Raising a lower bound with cutting planes, one fixed square at a time: 6 electrons in 5 orbitals of Co(CO)H

Co(CO)H, bent to 120°. It lies in the xy plane. Bond lengths in Å: C–O 1.15. We keep 6 electrons in 5 atom-centred combinations of ROHF/def2-SVP orbitals of the triplet, and freeze the other 36. They are 1 = p(C), 2 = p(O), 3 = dxy(Co), 4 = dz²(Co), 5 = dx²−y²(Co).

Let a_p and b_p remove an up and a down electron from orbital p, and E_pq = a_p†a_q + b_p†b_q. Then H = Σ h_pq E_pq + ½ Σ (pq|rs) (E_pq E_rs − δ_qr E_ps) is defined by these rounded integrals, with h_pq = h_qp and (pq|rs) = (qp|rs) = (rs|pq). Any others are set to zero. That can drop small repulsion integrals, apart from their mean field, which we add to h. With that and the rounding, this H is only a model of the active space. Energies are in millihartree.
h11 = −1935, h22 = −1998, h33 = −3283, h44 = −3214, h55 = −3288, h12 = −159, h13 = −13, h14 = 4, h15 = −13, h23 = −13, h24 = −1, h25 = 3, h34 = −32, h35 = 19, h45 = −1
(11|11) = 632, (11|22) = 386, (11|33) = 289, (11|44) = 279, (11|55) = 280, (22|22) = 830, (22|33) = 183, (22|44) = 180, (22|55) = 179, (33|33) = 879, (33|44) = 816, (33|55) = 853, (44|44) = 903, (44|55) = 826, (55|55) = 908
(12|12) = 7, (13|13) = 3, (15|15) = 2, (34|34) = 36, (35|35) = 21, (45|45) = 39
(11|13) = −6, (11|15) = −2, (11|23) = −2, (11|45) = 5, (22|12) = −7, (22|13) = −7, (22|23) = 6, (22|45) = 2, (33|12) = −8, (33|13) = −19, (33|14) = −2, (33|23) = 10, (33|34) = 11, (33|35) = −5, (44|12) = −7, (44|13) = −18, (44|14) = −3, (44|23) = 9, (44|34) = 10, (44|35) = −5, (44|45) = −11, (55|12) = −8, (55|13) = −20, (55|14) = −2, (55|23) = 10, (55|34) = 11, (55|35) = −5, (55|45) = −11
(14|34) = −2, (34|35) = −6

E₀ is the lowest energy of this finite-basis H for 6 electrons with total spin 1. ⟨H⟩ is linear in the moments γ_pq = ⟨E_pq⟩ and Γ(pq|rs) = ⟨E_pq E_rs⟩ − δ_qr γ_ps, the spin-free one- and two-electron reduced density matrices (RDMs). As H is real, we can take the state to be real, with γ_pq = γ_qp and Γ(pq|rs) = Γ(rs|pq) = Γ(qp|sr). Minimizing ⟨H⟩ over all values of the moments that meet a chosen set of necessary conditions is a semidefinite program, and gives a lower bound (the variational 2-RDM method, or bootstrap).

Our operators are the excitations E_pq, the triplet excitations M_pq = √6 b_p†a_q, the singlet pairs S_pq = b_q a_p + b_p a_q, the triplet pairs T_pq = √6 a_q a_p, the hole pairs S† and T†, and c_p = √2 a_p and c†. The square roots only clear fractions. Averaging a state over all directions of its spin leaves γ and Γ unchanged, so we always do so, for trial states too. Then γ and Γ determine the averages of our operators' products, through ⟨a_p†a_q⟩ = γ_pq/2, ⟨a_p†b_r†b_s a_q⟩ = [2Γ(pq|rs) + Γ(ps|rq)]/6 and ⟨a_p†a_r†a_s a_q⟩ = [Γ(pq|rs) − Γ(ps|rq)]/6, and the same with a and b exchanged.

The N-representability conditions that we impose are:
- Sum rules, two for the number of electrons and one for the total spin: Σ γ_pp = 6, Σ_r Γ(pq|rr) = 5γ_pq and Σ Γ(pq|qp) = −10.
- The square O†O has ⟨O†O⟩ ≥ 0 for every real combination O of the operators in a chosen basis, so that their moment matrix ⟨A†B⟩ is positive semidefinite. It has a block for each type of operator, and the constant 1 counts as type E. Complete blocks give the P (S, T), Q (S†, T†) and G (E, M) conditions.

For a cubic operator O, the three-body terms cancel in the anticommutator {O†, O} = O†O + OO†, which we take as its square. So ⟨{O†, O}⟩ ≥ 0 is one more condition on the same moments (Erdahl). Cubic operators in the basis get blocks of their own, with entries ⟨{A†, B}⟩. The blocks Ec and Ma hold the products E_pq c_r (spin 1/2) and M_pq a_r (spin 3/2), and if complete they give the T2 condition. Sc and Ta hold S_pq c_r (spin 1/2) and T_pq a_r (spin 3/2), and give T1. Not all are independent, as S_pq c_r + S_qr c_p + S_rp c_q = 0.

This H is small enough to diagonalize, so we do that first. To make a trial state, we take the main kets of the exact lowest state, and optimize and round their amplitudes. This trial state, which we don't normalize, gives an upper bound. In its kets, pq creates the singlet pair a_p†b_q† + a_q†b_p†, pp creates a_p†b_p†, and a lone p creates a_p†.
ψ = 200|22 33 4 5⟩ + 144|12 33 4 5⟩ + 75|13 22 4 5⟩ + 50|11 33 4 5⟩ − 49|11 23 4 5⟩ + 13|22 34 1 5⟩ − 10|22 33 1 4⟩ − 8|11 34 2 5⟩ + 7|11 22 4 5⟩ + 7|11 33 2 4⟩ + 4|22 45 1 3⟩ − 3|11 45 2 3⟩
Its energy is U ≈ −10177.380, and its correlation energy, counted from the determinant of its most occupied natural orbitals, is 20. The orbitals hold 0.66, 1.48, 1.86, 1.00 and 1.00 electrons. By the gap we mean U minus the lower bound, and by a gain or loss a rise or fall of the lower bound. We also use E₀ to judge our progress and decide when to stop.

We start with every linear and quadratic operator in the basis. The bound is then −10183.66.

Instead of enlarging the basis, we now add cutting planes: single conditions ⟨{O†, O}⟩ ≥ 0, in which O has up to 4 terms with fixed coefficients. The most violated cut on a few operators is the lowest eigenvector of their moment matrix at the minimizer. We also try 1 − θ times that matrix plus θ times the trial state's, which favours an O that nearly annihilates ψ. The eigenvectors are scaled and rounded to integers.

If the square averages to −v at the minimizer and to s in ψ, then moving the minimizer a fraction v/(v + s) of the way to ψ satisfies the cut. So its gain has the ceiling gap × v/(v + s). At each step we search the cubic operators for small sets that give a violated cut, and shortlist up to ten by cheap estimates that use ψ. We make their cuts for θ = 0, 0.5, 0.8 and 0.95, and discard any that the minimizer satisfies. We try the rest by solving again, and keep the best. Those that we show or work through are picked afterwards: the winner, and a random sample that favours cuts from the same set. Choices are made before rounding, and ties or very near ties are broken arbitrarily. Gains, losses and computed bounds follow from the rounded gaps, so a very small gain or loss shows as zero. Moments, matrix entries, weights and other diagnostics are each rounded from unrounded values, so they can disagree in the last digits, or show as zero when small. Numbers are computed in floating point unless they are called proved. Proved bounds are rounded outwards, and the windows between them come from the printed numbers, as do percentages. By the minimizer we mean the optimal moments, taken near their analytic centre if they aren't unique.

The dual solution is a certificate: it writes ⟨H⟩ as the bound plus nonnegative terms, such as weighted squares. A term's slack is its value in ψ, so the slacks add up to the gap and show where the bound, or ψ, falls short. In a tight certificate, an operator's square can therefore have a large weight only if the operator nearly annihilates ψ. A certificate's split into squares isn't unique, so squares that we quote in different places can come from different splits.

Step 1. The gap is 6.28. We try 12 cuts, and show 5.
Slack in each block or other part of the certificate, leaving out any that rounds to zero: E 3.4, M 0.7, S 1.0, S† 1.1, T† 0.1.
The minimizer has γ11 = 0.70 (0.66 in ψ) and γ12 = 0.771 (0.801 in ψ; coefficient −318 in ⟨H⟩, counting every term with this moment). For A = S11c2 and B = S22c1,
⟨{A†, A}⟩ = 8 − 8γ11 − 4γ22 + 4Γ(11|11) + 4Γ(11|22) = 0.146
⟨{A†, B}⟩ = 4γ12 − 4Γ(11|12) − 4Γ(12|22) = −0.331, ⟨{B†, B}⟩ = 8 − 4γ11 − 8γ22 + 4Γ(11|22) + 4Γ(22|22) = 0.45
In ψ, these entries are 0.1743; −0.2593, 0.399.
θ | O | ⟨{O†, O}⟩ | in ψ | ceiling | gain
0 | 3A + 2B | −0.86 | 0.053 | 5.9 | 3.02
0.8 | 4 E41c2 − 4 E42c1 − 2 E43c2 + E42c3 | −1.5 | 0.33 | 5.1 | 0.19
0.8 | 18 M31a2 − M42a4 | −21 | 2.4 | 5.6 | 1.73
0.5 | 7 S11c2 + 2 S12c3 | −1.4 | 0.51 | 4.6 | 0.71
0 | 5 S11c2 + S22c3 | −0.74 | 0.67 | 3.3 | 0.54
We keep the square of 3 S11c2 + 2 S22c1. To see why S11c2 and S22c1 go together, note that S11c2|11 23 4 5⟩ = S22c1|13 22 4 5⟩. These kets have amplitudes −49 and 75 in ψ, so they cancel in S11c2 + 0.65 S22c1. Its square averages to 0.0058 in ψ, against 0.17 for S11c2 alone.

Step 2. The gap is 3.26. We try 19 cuts, and show 7.
Slack by part: E 1.43, M 0.61, S 0.01, S† 0.62, T† 0.19, cuts 0.40.
The minimizer has γ33 = 1.833 (1.859 in ψ) and Γ(13|31) = −0.394 (−0.425 in ψ; coefficient 3 in ⟨H⟩). For A = M31a2, B = M32a3 and C = M42a4,
⟨{A†, A}⟩ = 3γ33 + Γ(11|22) − 2Γ(11|33) − Γ(12|21) − Γ(13|31) − 2Γ(22|33) − Γ(23|32) = 0.0028
⟨{A†, B}⟩ = Γ(12|23) − Γ(13|22) + 3Γ(13|33) = −0.052, ⟨{B†, B}⟩ = 3γ33 − Γ(22|33) − 2Γ(23|32) − 3Γ(33|33) = 0.37
⟨{A†, C}⟩ = Γ(13|44) + 2Γ(14|43) = 0.202, ⟨{B†, C}⟩ = −Γ(33|44) − 2Γ(34|43) = 0.12, ⟨{C†, C}⟩ = 3γ44 − Γ(22|44) − 2Γ(24|42) − 3Γ(44|44) = 2.95
In ψ, these entries are 0.008; −0.029, 0.30; 0.088, 0.06, 2.98.
θ | O | ⟨{O†, O}⟩ | in ψ | ceiling | gain
0 | 11A + 2B − C | −2.4 | 1.7 | 1.91 | 0.38
0.5 | 15A + 2B − C | −4.6 | 1.4 | 2.50 | 0.47
0.8 | 22A + 3B − C | −8.8 | 1.5 | 2.79 | 0.40
0.95 | 25A + 3B − C | −11 | 1.6 | 2.85 | 0.36
0.5 | 6 E41c2 − 6 E42c1 − 3 E43c2 + 2 E42c3 | −3.0 | 1.0 | 2.45 | 0.20
0.5 | 17 M31a2 − M12a3 − M42a4 | −5.7 | 1.7 | 2.51 | 0.45
0.8 | 8 S14c2 + 4 S12c4 − 3 S34c2 − S23c4 | −1.1 | 0.33 | 2.51 | 0.18
We keep the square of 15 M31a2 + 2 M32a3 − M42a4. Note that M31a2|11 22 4 5⟩ = −M32a3|13 22 4 5⟩. These kets have amplitudes 7 and 75 in ψ, so they cancel in M31a2 + 0.093 M32a3. Its square averages to 0.0052 in ψ, against 0.0081 for M31a2 alone.

Step 3. The gap is 2.785. We try 16 cuts, and show 8.
Terms with most slack, taking at most one from each block: the square of E11 + 0.85 E22 + 0.3 E31 − 2.28 + … with weight 125 has 0.6; the square of S11c2 + 0.67 S22c1 with weight 58 has 0.34; the square of M11 + 0.54 M22 − 0.37 M12 − 0.35 M13 + … with weight 20 has 0.30.
The minimizer has γ11 = 0.667 (0.660 in ψ) and γ12 = 0.792 (0.801 in ψ; coefficient −318 in ⟨H⟩). For A = S11c2, B = S22c1 and C = S33c2,
⟨{A†, A}⟩ = 8 − 8γ11 − 4γ22 + 4Γ(11|11) + 4Γ(11|22) = 0.1646
⟨{A†, B}⟩ = 4γ12 − 4Γ(11|12) − 4Γ(12|22) = −0.2714, ⟨{B†, B}⟩ = 8 − 4γ11 − 8γ22 + 4Γ(11|22) + 4Γ(22|22) = 0.4438
⟨{A†, C}⟩ = 4Γ(13|13) = 0.167, ⟨{B†, C}⟩ = −4Γ(13|23) = 0.122, ⟨{C†, C}⟩ = 8 − 4γ22 − 8γ33 + 4Γ(22|33) + 4Γ(33|33) = 4.82
In ψ, these entries are 0.17426; −0.25933, 0.3991; 0.1145, 0.0824, 4.98.
θ | O | ⟨{O†, O}⟩ | in ψ | ceiling | gain
0 | 16A + 10B − C | −3.3 | 1.2 | 2.04 | 0.264
0.5 | 20A + 13B − C | −5.3 | 0.56 | 2.52 | 0.398
0.8 | 25A + 16B − C | −8.1 | 0.24 | 2.70 | 0.537
0.95 | 29A + 19B − C | −10 | 0.1 | 2.76 | 0.592
0.95 | 7 E51c2 − 7 E52c1 − 3 E53c2 + 2 E52c3 | −2.8 | 1.4 | 1.86 | 0.052
0.8 | 5 S23c1 − 3 S11c2 − 3 S13c2 + 2 S33c2 | −0.80 | 0.29 | 2.04 | 0.210
0 | 5 S11c2 + 4 S22c1 + S23c1 | −0.33 | 0.081 | 2.24 | 0.313
0.95 | 17 S11c2 + 11 S22c1 − S33c1 | −3.5 | 0.14 | 2.68 | 0.586
We keep the square of 29 S11c2 + 19 S22c1 − S33c2.

Step 4. The gap is 2.193. We try 18 cuts, and show 4.
The minimizer has Γ(22|33) = 2.706 (2.725 in ψ) and Γ(11|33) = 1.123 (1.136 in ψ). For A = S13c2, B = S23c1, C = S33c2 and D = S35c1,
⟨{A†, A}⟩ = 4 − 2γ11 − 2γ22 − 2γ33 + Γ(11|22) + 2Γ(11|33) + 2Γ(13|31) + Γ(22|33) = 0.884
⟨{A†, B}⟩ = −2 + γ11 + γ22 + γ33 − Γ(11|33) + Γ(12|21) − Γ(13|31) − Γ(22|33) − Γ(23|32) = 0.140, ⟨{B†, B}⟩ = 4 − 2γ11 − 2γ22 − 2γ33 + Γ(11|22) + Γ(11|33) + 2Γ(22|33) + 2Γ(23|32) = 0.676
⟨{A†, C}⟩ = −4γ13 + 2Γ(13|22) + 4Γ(13|33) = 1.430, ⟨{B†, C}⟩ = 2γ13 + 2Γ(12|23) − 2Γ(13|33) = −1.095, ⟨{C†, C}⟩ = 8 − 4γ22 − 8γ33 + 4Γ(22|33) + 4Γ(33|33) = 4.898
⟨{A†, D}⟩ = γ25 + Γ(12|51) − Γ(23|35) − Γ(25|33) = 0.040, ⟨{B†, D}⟩ = −2γ25 + Γ(11|25) + 2Γ(23|35) + 2Γ(25|33) = −0.019, ⟨{C†, D}⟩ = 2Γ(12|53) = 0.00, ⟨{D†, D}⟩ = 4 − 2γ11 − 2γ33 − 2γ55 + Γ(11|33) + Γ(11|55) + 2Γ(33|55) + 2Γ(35|53) = 0.53
In ψ, these entries are 0.8526; 0.1477, 0.6902; 1.38495, −1.0898, 4.9757; 0.033, −0.022, −0.008, 0.57.
θ | O | ⟨{O†, O}⟩ | in ψ | ceiling | gain
0 | 10A − 10B − 5C − D | −2.7 | 1.0 | 1.60 | 0.085
0.5 | 8A − 8B − 4C − D | −1.7 | 0.69 | 1.56 | 0.085
0.5 | 18 M31a2 − M42a4 | −1.1 | 2.4 | 0.69 | 0.045
0.5 | 5 S14c2 − 5 S24c1 − 4 S34c1 + 2 S14c3 | −1.4 | 1.4 | 1.10 | 0.029
We keep the square of 10 S13c2 − 10 S23c1 − 5 S33c2 − S35c1. Note that S13c2|13 22 4 5⟩ = S33c2|22 33 4 5⟩ and S13c2|22 34 1 5⟩ = −0.5 S33c2|22 33 4 5⟩. In ψ, |13 22 4 5⟩, |22 34 1 5⟩ and |22 33 4 5⟩ have amplitudes 75, 13 and 200, so they cancel in S13c2 − 0.34 S33c2. Its square averages to 0.49 in ψ, against 0.85 for S13c2 alone.

Step 5. The gap is 2.108. We try 23 cuts, and show 8.
The minimizer has γ33 = 1.842 (1.859 in ψ) and Γ(13|31) = −0.401 (−0.425 in ψ; coefficient 3 in ⟨H⟩). For A = M31a2 and B = M42a4,
⟨{A†, A}⟩ = 3γ33 + Γ(11|22) − 2Γ(11|33) − Γ(12|21) − Γ(13|31) − 2Γ(22|33) − Γ(23|32) = 0.00658
⟨{A†, B}⟩ = Γ(13|44) + 2Γ(14|43) = 0.1623, ⟨{B†, B}⟩ = 3γ44 − Γ(22|44) − 2Γ(24|42) − 3Γ(44|44) = 2.99
In ψ, these entries are 0.0081; 0.088, 2.98.
θ | O | ⟨{O†, O}⟩ | in ψ | ceiling | gain
0 | 17A − B | −0.63 | 2.3 | 0.45 | 0.018
0.5 | 20A − B | −0.87 | 2.7 | 0.51 | 0.016
0.8 | 23A − B | −1.0 | 3.2 | 0.50 | 0.012
0.95 | 25A − B | −1.0 | 3.6 | 0.46 | 0.008
0.5 | 25 M31a2 + M41a2 − M52a5 | −1.7 | 5.1 | 0.53 | 0.009
0 | 7 S14c2 − 7 S24c1 − 6 S34c1 + 3 S14c3 | −2.6 | 3.1 | 0.96 | 0.020
0 | 7 S14c2 − 7 S24c1 − 4 S34c2 + 2 S24c3 | −3.2 | 1.9 | 1.32 | 0.028
0.95 | 7 S15c2 − 7 S25c1 − 3 S35c2 + 2 S25c3 | −1.0 | 0.81 | 1.16 | 0.004
We keep the square of 7 S14c2 − 7 S24c1 − 4 S34c2 + 2 S24c3.

Step 6. The gap is 2.080. We try 18 cuts, and show 6.
Slack by part: E 0.81, M 0.41, S 0.02, S† 0.35, T† 0.11, cuts 0.38.
The minimizer has Γ(15|53) = −0.14 (−0.18 in ψ; coefficient 0 in ⟨H⟩) and Γ(15|51) = −0.331 (−0.314 in ψ; coefficient 2 in ⟨H⟩). For A = E51c2, B = E52c1, C = E53c2 and D = E52c3,
⟨{A†, A}⟩ = 2γ55 + Γ(11|22) + 2Γ(15|51) − Γ(22|55) = 0.569
⟨{A†, B}⟩ = −γ55 + Γ(12|21) − Γ(15|51) − Γ(25|52) = 0.3187, ⟨{B†, B}⟩ = 2γ55 + Γ(11|22) − Γ(11|55) + 2Γ(25|52) = 0.630
⟨{A†, C}⟩ = Γ(13|22) + 2Γ(15|53) = 0.451, ⟨{B†, C}⟩ = Γ(12|23) − Γ(15|53) = −0.413, ⟨{C†, C}⟩ = 2γ55 + Γ(22|33) − Γ(22|55) + 2Γ(35|53) = 1.292
⟨{A†, D}⟩ = Γ(12|23) − Γ(15|53) = −0.413, ⟨{B†, D}⟩ = Γ(13|22) − Γ(13|55) = 0.295, ⟨{C†, D}⟩ = −γ55 + Γ(23|32) − Γ(25|52) − Γ(35|53) = −0.624, ⟨{D†, D}⟩ = 2γ55 + Γ(22|33) + 2Γ(25|52) − Γ(33|55) = 1.45
In ψ, these entries are 0.5975; 0.3304, 0.581; 0.352, −0.3746, 1.345; −0.3746, 0.29, −0.617, 1.40.
θ | O | ⟨{O†, O}⟩ | in ψ | ceiling | gain
0 | 8A − 7B − 4C + 2D | −5.4 | 3.1 | 1.32 | 0.146
0.5 | 4A − 4B − 2C + D | −1.4 | 0.59 | 1.46 | 0.145
0.8 | 7A − 7B − 3C + 2D | −3.7 | 1.4 | 1.51 | 0.126
0.8 | 36 M31a2 + M41a2 − M42a4 − M52a5 | −9.2 | 7.8 | 1.13 | 0.107
0 | 22 M31a2 − M42a4 − M52a5 | −3.4 | 5.3 | 0.81 | 0.093
0.5 | 4 S15c2 − 4 S25c1 − 2 S35c2 + S25c3 | −1.2 | 0.41 | 1.55 | 0.127
We keep the square of 8 E51c2 − 7 E52c1 − 4 E53c2 + 2 E52c3.

Step 7. The gap is 1.934. We try 17 cuts, and show 7.
Terms with most slack: the square of M11 − 0.53 M12 − 0.49 M21 + 0.38 M31 + … with weight 23 has 0.33; the square of E11 + 0.77 E22 + 0.54 E31 − 1.94 + … with weight 38 has 0.25; the square of M31a2 + 0.13 M32a3 − 0.07 M42a4 with weight 25 has 0.15.
The minimizer has γ33 = 1.844 (1.859 in ψ) and Γ(13|31) = −0.401 (−0.425 in ψ; coefficient 3 in ⟨H⟩). For A = M31a2, B = M12a5 and C = M42a4,
⟨{A†, A}⟩ = 3γ33 + Γ(11|22) − 2Γ(11|33) − Γ(12|21) − Γ(13|31) − 2Γ(22|33) − Γ(23|32) = 0.0037
⟨{A†, B}⟩ = 3Γ(13|15) = 0.059, ⟨{B†, B}⟩ = 3γ11 − 2Γ(11|22) − 2Γ(11|55) − Γ(12|21) − Γ(15|51) + Γ(22|55) − Γ(25|52) = 1.48
⟨{A†, C}⟩ = Γ(13|44) + 2Γ(14|43) = 0.1451, ⟨{B†, C}⟩ = −2Γ(14|45) − Γ(15|44) = 0.026, ⟨{C†, C}⟩ = 3γ44 − Γ(22|44) − 2Γ(24|42) − 3Γ(44|44) = 2.97
In ψ, these entries are 0.0081; 0, 1.49; 0.088, 0.03, 2.98.
θ | O | ⟨{O†, O}⟩ | in ψ | ceiling | gain
0 | 19A − B − C | −1.9 | 4.1 | 0.61 | 0.068
0.5 | 40A − 2C − B | −8.6 | 12 | 0.81 | 0.094
0.8 | 24A − C | −1.9 | 3.4 | 0.69 | 0.043
0.95 | 25A − C | −2.0 | 3.6 | 0.69 | 0.040
0.5 | 40 M31a2 + 2 M41a2 − 2 M42a4 − M12a5 | −11 | 13 | 0.89 | 0.119
0.8 | 10 S11c3 − 7 S22c1 + 6 S33c1 − 2 S33c2 | −2.2 | 1.7 | 1.09 | 0.031
0.8 | 21 S22c1 − 10 S12c3 − 7 S33c1 + 3 S33c2 | −3.4 | 6.4 | 0.67 | 0.021
We keep the square of 40 M31a2 + 2 M41a2 − 2 M42a4 − M12a5.

Step 8. The gap is 1.815. We try 12 cuts, and show 5.
The minimizer has γ33 = 1.842 (1.859 in ψ) and γ13 = 0.427 (0.422 in ψ; coefficient −26 in ⟨H⟩). For A = E34c4 and B = E14c4,
⟨{A†, A}⟩ = γ33 − Γ(33|44) + Γ(44|44) = 0.0005
⟨{A†, B}⟩ = γ13 − Γ(13|44) = 0.0029, ⟨{B†, B}⟩ = γ11 − Γ(11|44) + Γ(44|44) = 0.0023
In ψ, these entries are 0; 0, 0.
θ | O | ⟨{O†, O}⟩ | in ψ | ceiling | gain
0 | 3A − 2B | −0.021 | 0 | 1.82 | 0.009
0.95 | 6 E51c2 − 6 E52c1 − 4 E53c1 + 3 E51c3 | −1.2 | 2.2 | 0.64 | 0.016
0.5 | 13 S11c2 − 8 S23c1 − 2 S33c2 − S15c2 | −0.86 | 1.5 | 0.66 | 0.013
0.8 | 7 S15c2 − 7 S25c1 − 3 S35c2 + 2 S25c3 | −1.3 | 0.81 | 1.12 | 0.019
0.5 | 17 S22c1 − 7 S33c1 − 6 S22c3 + 5 S33c2 | −3.1 | 4.9 | 0.70 | 0.024
We keep the square of 17 S22c1 − 7 S33c1 − 6 S22c3 + 5 S33c2. Note that S33c1|12 33 4 5⟩ = S33c2|22 33 4 5⟩. These kets have amplitudes 144 and 200 in ψ, so they cancel in S33c1 − 0.72 S33c2. Its square averages to 0.24 in ψ, against 1.9 for S33c1 alone.

Step 9. The gap is 1.791. We try 9 cuts, and show 5.
The minimizer has Γ(12|31) = 0.471 (0.456 in ψ; coefficient 0 in ⟨H⟩) and Γ(11|33) = 1.122 (1.136 in ψ). For A = S13c2, B = S22c1, C = S33c1 and D = S35c1,
⟨{A†, A}⟩ = 4 − 2γ11 − 2γ22 − 2γ33 + Γ(11|22) + 2Γ(11|33) + 2Γ(13|31) + Γ(22|33) = 0.887
⟨{A†, B}⟩ = 2γ23 − 2Γ(11|23) − 2Γ(12|31) − 2Γ(22|23) = −0.4165, ⟨{B†, B}⟩ = 8 − 4γ11 − 8γ22 + 4Γ(11|22) + 4Γ(22|22) = 0.4286
⟨{A†, C}⟩ = 2γ23 + 2Γ(12|31) − 2Γ(23|33) = 0.931, ⟨{B†, C}⟩ = 4Γ(23|23) = 0.0234, ⟨{C†, C}⟩ = 8 − 4γ11 − 8γ33 + 4Γ(11|33) + 4Γ(33|33) = 1.862
⟨{A†, D}⟩ = γ25 + Γ(12|51) − Γ(23|35) − Γ(25|33) = 0.045, ⟨{B†, D}⟩ = 4Γ(23|25) = 0.011, ⟨{C†, D}⟩ = −4γ35 + 2Γ(11|35) + 4Γ(33|35) = −0.037, ⟨{D†, D}⟩ = 4 − 2γ11 − 2γ33 − 2γ55 + Γ(11|33) + Γ(11|55) + 2Γ(33|55) + 2Γ(35|53) = 0.55
In ψ, these entries are 0.8526; −0.3903, 0.399; 0.898, 0.029, 1.908; 0.033, 0, −0.023, 0.57.
θ | O | ⟨{O†, O}⟩ | in ψ | ceiling | gain
0 | 6A + 6B − 3C − D | −0.57 | 0.79 | 0.75 | 0.055
0.5 | 8A + 8B − 4C − D | −1.0 | 1.2 | 0.81 | 0.061
0.8 | 10A + 10B − 5C − D | −1.6 | 1.8 | 0.84 | 0.056
0 | 2 S13c2 + 2 S22c1 − S33c1 | −0.024 | 0.084 | 0.40 | 0.009
0 | 10 S15c2 − 10 S25c1 − 5 S35c2 + 3 S25c3 | −3.2 | 2.8 | 0.96 | 0.029
We keep the square of 8 S13c2 + 8 S22c1 − 4 S33c1 − S35c1. Note that S13c2|13 22 4 5⟩ = S33c1|12 33 4 5⟩ and S13c2|22 34 1 5⟩ = −0.5 S33c1|12 33 4 5⟩. In ψ, |13 22 4 5⟩, |22 34 1 5⟩ and |12 33 4 5⟩ have amplitudes 75, 13 and 144, so they cancel in S13c2 − 0.48 S33c1. Its square averages to 0.43 in ψ, against 0.85 for S13c2 alone.

Step 10. The gap is 1.730. We try 9 cuts, and show 5.
The minimizer has Γ(25|52) = −0.755 (−0.733 in ψ; coefficient 0 in ⟨H⟩) and γ55 = 1.007 (0.998 in ψ). For A = S25c1, B = S15c2, C = S35c2 and D = S25c3,
⟨{A†, A}⟩ = 4 − 2γ11 − 2γ22 − 2γ55 + Γ(11|22) + Γ(11|55) + 2Γ(22|55) + 2Γ(25|52) = 0.556
⟨{A†, B}⟩ = −2 + γ11 + γ22 + γ55 − Γ(11|55) + Γ(12|21) − Γ(15|51) − Γ(22|55) − Γ(25|52) = 0.3214, ⟨{B†, B}⟩ = 4 − 2γ11 − 2γ22 − 2γ55 + Γ(11|22) + 2Γ(11|55) + 2Γ(15|51) + Γ(22|55) = 0.640
⟨{A†, C}⟩ = γ13 + Γ(12|23) − Γ(13|55) − Γ(15|53) = −0.392, ⟨{B†, C}⟩ = −2γ13 + Γ(13|22) + 2Γ(13|55) + 2Γ(15|53) = 0.405, ⟨{C†, C}⟩ = 4 − 2γ22 − 2γ33 − 2γ55 + Γ(22|33) + Γ(22|55) + 2Γ(33|55) + 2Γ(35|53) = 1.308
⟨{A†, D}⟩ = −2γ13 + Γ(13|22) + Γ(13|55) = 0.304, ⟨{B†, D}⟩ = γ13 + Γ(12|23) − Γ(13|55) − Γ(15|53) = −0.392, ⟨{C†, D}⟩ = −2 + γ22 + γ33 + γ55 − Γ(22|55) + Γ(23|32) − Γ(25|52) − Γ(33|55) − Γ(35|53) = −0.594, ⟨{D†, D}⟩ = 4 − 2γ22 − 2γ33 − 2γ55 + Γ(22|33) + 2Γ(22|55) + 2Γ(25|52) + Γ(33|55) = 1.36
In ψ, these entries are 0.578; 0.3319, 0.5944; −0.3746, 0.352, 1.34; 0.290, −0.3746, −0.615, 1.394.
θ | O | ⟨{O†, O}⟩ | in ψ | ceiling | gain
0 | 11A − 10B + 5C − 3D | −3.9 | 2.8 | 1.01 | 0.018
0.5 | 7B − 7A − 3C + 2D | −1.5 | 0.81 | 1.12 | 0.031
0 | E14c4 − E34c4 | −0.0031 | 0 | 1.73 | 0.006
0.95 | 25 S23c1 + 9 S22c3 + 4 S33c2 − S23c5 | −2.1 | 2.7 | 0.76 | 0.007
0.8 | 4 S44c2 + 3 S44c1 + 2 S44c3 | −0.23 | 0 | 1.73 | 0.003
We keep the square of 7 S15c2 − 7 S25c1 − 3 S35c2 + 2 S25c3.

Step 11. The gap is 1.699. We try 8 cuts, and show 4.
The minimizer has γ15 = 0.053 (0.031 in ψ; coefficient −26 in ⟨H⟩) and Γ(12|44) = 0.789 (0.801 in ψ; coefficient −14 in ⟨H⟩). For A = S44c2, B = S44c1 and C = S44c5,
⟨{A†, A}⟩ = 8 − 4γ22 − 8γ44 + 4Γ(22|44) + 4Γ(44|44) = 0.0023
⟨{A†, B}⟩ = −4γ12 + 4Γ(12|44) = −0.0146, ⟨{B†, B}⟩ = 8 − 4γ11 − 8γ44 + 4Γ(11|44) + 4Γ(44|44) = 0.016
⟨{A†, C}⟩ = −4γ25 + 4Γ(25|44) = −0.003, ⟨{B†, C}⟩ = −4γ15 + 4Γ(15|44) = −0.007, ⟨{C†, C}⟩ = 8 − 8γ44 − 4γ55 + 4Γ(44|44) + 4Γ(44|55) = 0.005
In ψ, these entries are 0; 0, 0; 0, 0, 0.
θ | O | ⟨{O†, O}⟩ | in ψ | ceiling | gain
0 | 3A + 2B + 2C | −0.16 | 0 | 1.70 | 0.005
0.5 | 3 E34c4 − 2 E14c4 | −0.018 | 0 | 1.70 | 0.008
0 | 11 S15c2 − 10 S25c1 − 5 S35c2 + 3 S25c3 | −0.77 | 2.9 | 0.36 | 0.012
0.95 | 3 S44c2 + 2 S44c1 + S44c3 | −0.15 | 0 | 1.70 | 0.006
We keep the square of 11 S15c2 − 10 S25c1 − 5 S35c2 + 3 S25c3.

With 11 cuts, the bound is −10179.067 and the gap is 1.687. We stop here, because our limited search finds no candidate that gains much, though a wider one might. These are the cuts' weights in the final certificate, and what each is now worth:
step | gain when added | weight now | loss if removed now
1 | 3.02 | 0 | 0.000
2 | 0.47 | 0 | 0.000
3 | 0.592 | 0.091 | 0.572
4 | 0.085 | 0.017 | 0.007
5 | 0.028 | 0.071 | 0.241
6 | 0.146 | 0 | 0.000
7 | 0.119 | 0.017 | 0.139
8 | 0.024 | 0.0068 | 0.003
9 | 0.061 | 0.11 | 0.054
10 | 0.031 | 0.003 | 0.000
11 | 0.012 | 0.030 | 0.012
Putting the cuts' terms into the basis instead (25 more operators), so that the solver can choose the coefficients, leaves a gap of 1.247.

Completing every cubic block would leave a gap of 0.239.

The sum-of-squares certificate for the conditions that we chose, rounded to rational numbers and verified in exact arithmetic, proves E₀ ≥ −10179.067.

With the trial state, we have proved −10179.067 ≤ E₀ ≤ −10177.379, a window of 1.688, or 8.4% of ψ's correlation energy. Our earlier diagonalization gave E₀ ≈ −10177.520, so the lower bound is off by 1.547 and the upper by 0.141.